Temple's bound by hand for the lowest Pᵉ level of charges −3, −1, +9 with masses 2, 1, 8

Particles 1, 2 and 3 have charges −3, −1, +9 and masses 2, 1, 8, and move in continuous space. With ħ = 1,
H = p₁²/4 + p₂²/2 + p₃²/16 − 27/r₁ − 9/r₂ + 3/r₁₂,
where r₁ and r₂ are measured from particle 3 and p₃ = −p₁ − p₂.
The Pᵉ sector has L = 1 and even parity. It has no s orbitals, so its continuum starts at E∞ = −145.8, the 2p energy of the pair (1, 3), whose reduced mass is 1.6. Enclose its lowest level E₁ with a single exponential, relative to the binding energy B = E∞ − E₁.

Bounds are rounded outwards (lower ones down, upper ones up). Gaps and the final percentages come from the printed numbers.

Removing the recoil. Particle 3's kinetic energy and a share of particle 1's attraction form a hydrogenic problem, with no s wave in this sector, so p₃²/16 − 5.4/r₁ ≥ −8 × 5.4²/8. That leaves an atom with a fixed centre:
H ≥ H′ = p₁²/4 + p₂²/2 − 21.6/r₁ − 9/r₂ + 3/r₁₂ − 29.16

The next level. Removing the positive term 3/r₁₂ lowers the first levels to −155.925 (2p2p), −150.3 (2p3p), −148.33125 (2p4p) and −147.42 (2p5p). On 2p2p, 2p3p and 2p4p, r₁₂ has the matrix D ≈ [0.5697, −0.1932, −0.08037; −0.1932, 1.395, −0.4160; −0.08037, −0.4160, 2.559], and by Cauchy–Schwarz 1/r₁₂ is at least the operator that is D⁻¹ on them and 0 elsewhere (Bazley's projection). Adding 3D⁻¹ to their energies gives [−150.31882, 0.87116, 0.31769; 0.87116, −147.90452, 0.41678; 0.31769, 0.41678, −147.08119], with eigenvalues −150.609, −147.913 and −146.783. 2p5p and the higher states stay put, so, rounding down, E₂ ≥ −147.92. With no level in between, (H − E₁)(H + 147.92) ≥ 0, which is Temple's E₁ ≥ ⟨H⟩ − σ²/(−147.92 − ⟨H⟩) for a state with ⟨H⟩ < −147.92 and variance σ².

An uncorrelated function. Take φ = A exp(−21.6r₁ − 1.6r₂), with wⱼ = xⱼ + iyⱼ, A = w₁z₂ − z₁w₂ and θᵢ the angle at particle i:
Hφ/φ = −147.24 − 5.4/r₂ + 3/r₁₂ − 4.32 cos θ₃.
Here ⟨1/r₂⟩ = 0.8, ⟨1/r₁₂⟩ ≈ 0.7957 and ⟨cos θ₃⟩ = 0, so ⟨H⟩ ≈ −147.2400 − 4.3200 + 2.3871 = −149.1729, which rounds up to −149.172. Also ⟨1/r₁₂²⟩ ≈ 0.8403, ⟨1/r₂²⟩ = 64/75, ⟨1/(r₂r₁₂)⟩ ≈ 0.8419, ⟨cos² θ₃⟩ = 0.2 and ⟨cos θ₃/r₁₂⟩ ≈ 0.01901. The covariances of 1/r₂, 1/r₁₂ and cos θ₃ are
[0.213, 0.205, 0; 0.205, 0.207, 0.0190; 0, 0.0190, 0.200].
Weighted by the coefficients in Hφ/φ, the diagonal gives 6.21 + 1.86 + 3.73 and the cross terms −7.13, so σ² ≈ 4.67. Subtracting 4.67/1.252 gives −152.91 ≤ E₁ ≤ −149.172.

A correlated function. Take φ = A exp(−21.6r₁ − 1.2r₂ − 0.25r₁₂):
Hφ/φ ≈ −146.6569 − 6.3/r₂ + 3.75/r₁₂ − 2.7 cos θ₁ − 0.3 cos θ₂ − 3.24 cos θ₃.
Here ⟨1/r₂⟩ ≈ 0.72445, ⟨1/r₁₂⟩ ≈ 0.72236, ⟨cos θ₁⟩ ≈ 0.055311, ⟨cos θ₂⟩ ≈ 0.99559 and ⟨cos θ₃⟩ ≈ 0.011523, so ⟨H⟩ ≈ −146.6569 − 4.5640 + 2.7089 − 0.1493 − 0.2987 − 0.0373 = −148.9973, which rounds up to −148.997. The covariances of 1/r₂, 1/r₁₂, cos θ₁, cos θ₂ and cos θ₃ are
[0.17446, 0.16968, 0.015712, −0.0028683, −3.3197e-5; 0.16968, 0.17167, −1.5712e-4, −0.0028282, 0.015712; 0.015712, −1.5712e-4, 0.19966, −2.6187e-4, −0.19832; −0.0028683, −0.0028282, −2.6187e-4, 1.3131e-4, −2.6558e-4; −3.3197e-5, 0.015712, −0.19832, −2.6558e-4, 0.20009].
Weighted by the coefficients in Hφ/φ, the diagonal gives 6.924 + 2.414 + 1.456 + 0.00001 + 2.100 and the cross terms −11.338, so σ² ≈ 1.556. Subtracting 1.556/1.077 gives −150.442 ≤ E₁ ≤ −148.997.

For scale, a separate calculation with 111 Hylleraas terms gives −149.931388 ≤ E₁ ≤ −149.931370, whose upper end gives B ≈ 4.13. These are several choices of exp(−αr₁ − βr₂ + γr₁₂), some tuned on a coarse grid:
choice | α, β, γ | E₁ ≤ | σ² | E₁ ≥ | gap/B
hydrogenic | 21.6, 4, 0 | −148.982 | 26.98 | −174.4 | 6.2
tuned for ⟨H⟩ at γ = 0 | 21.6, 2.8, 0 | −149.855 | 9.55 | −154.80 | 1.2
tuned for Temple at γ = 0 | 21.6, 1.6, 0 | −149.172 | 4.67 | −152.91 | 0.91
tuned for ⟨H⟩ | 21.6, 2.4, −0.4 | −149.923 | 1.24 | −150.543 | 0.15
tuned for Temple | 21.6, 1.2, −0.25 | −148.997 | 1.556 | −150.442 | 0.35
exact cusps | 21.6, 4, 1 | −149.166 | 90.0 | −221.4 | 17

One more term, ψ = (1 + t f) A exp(−21.6r₁ − 1.2r₂ − 0.25r₁₂), with t chosen for the lower bound:
f | t | E₁ ≤ | σ² | E₁ ≥ | gap/B
r₁₂² | −0.0082 | −149.037 | 1.541 | −150.417 | 0.33
r₁r₂ cos θ₃ | 0.012 | −148.997 | 1.5356 | −150.423 | 0.35
The table leaves out f = r₁₂, (r₁ − r₂)², r₁r₂, r₁, r₂, r₂² and (r₁₂ − r₂), each of which removes under 3% of the lower bound's error. For f = r₁₂², in Lehmann's form, E₁ ≥ −147.92 + ‖(H + 147.92)ψ‖²/⟨ψ|H + 147.92|ψ⟩ ≈ −147.92 − (2.7171 + 13.671t + 384.78t²)/(1.0774 + 2.8030t − 9.6701t²), which at t = −0.0082 is at least −150.417.

Measured from −149.931370, that function's upper bound is 22% of B higher and its lower bound 12% lower, against 150% without repulsion. Bazley's small matrix itself gives E₁ ≥ −150.61, which is 16% lower.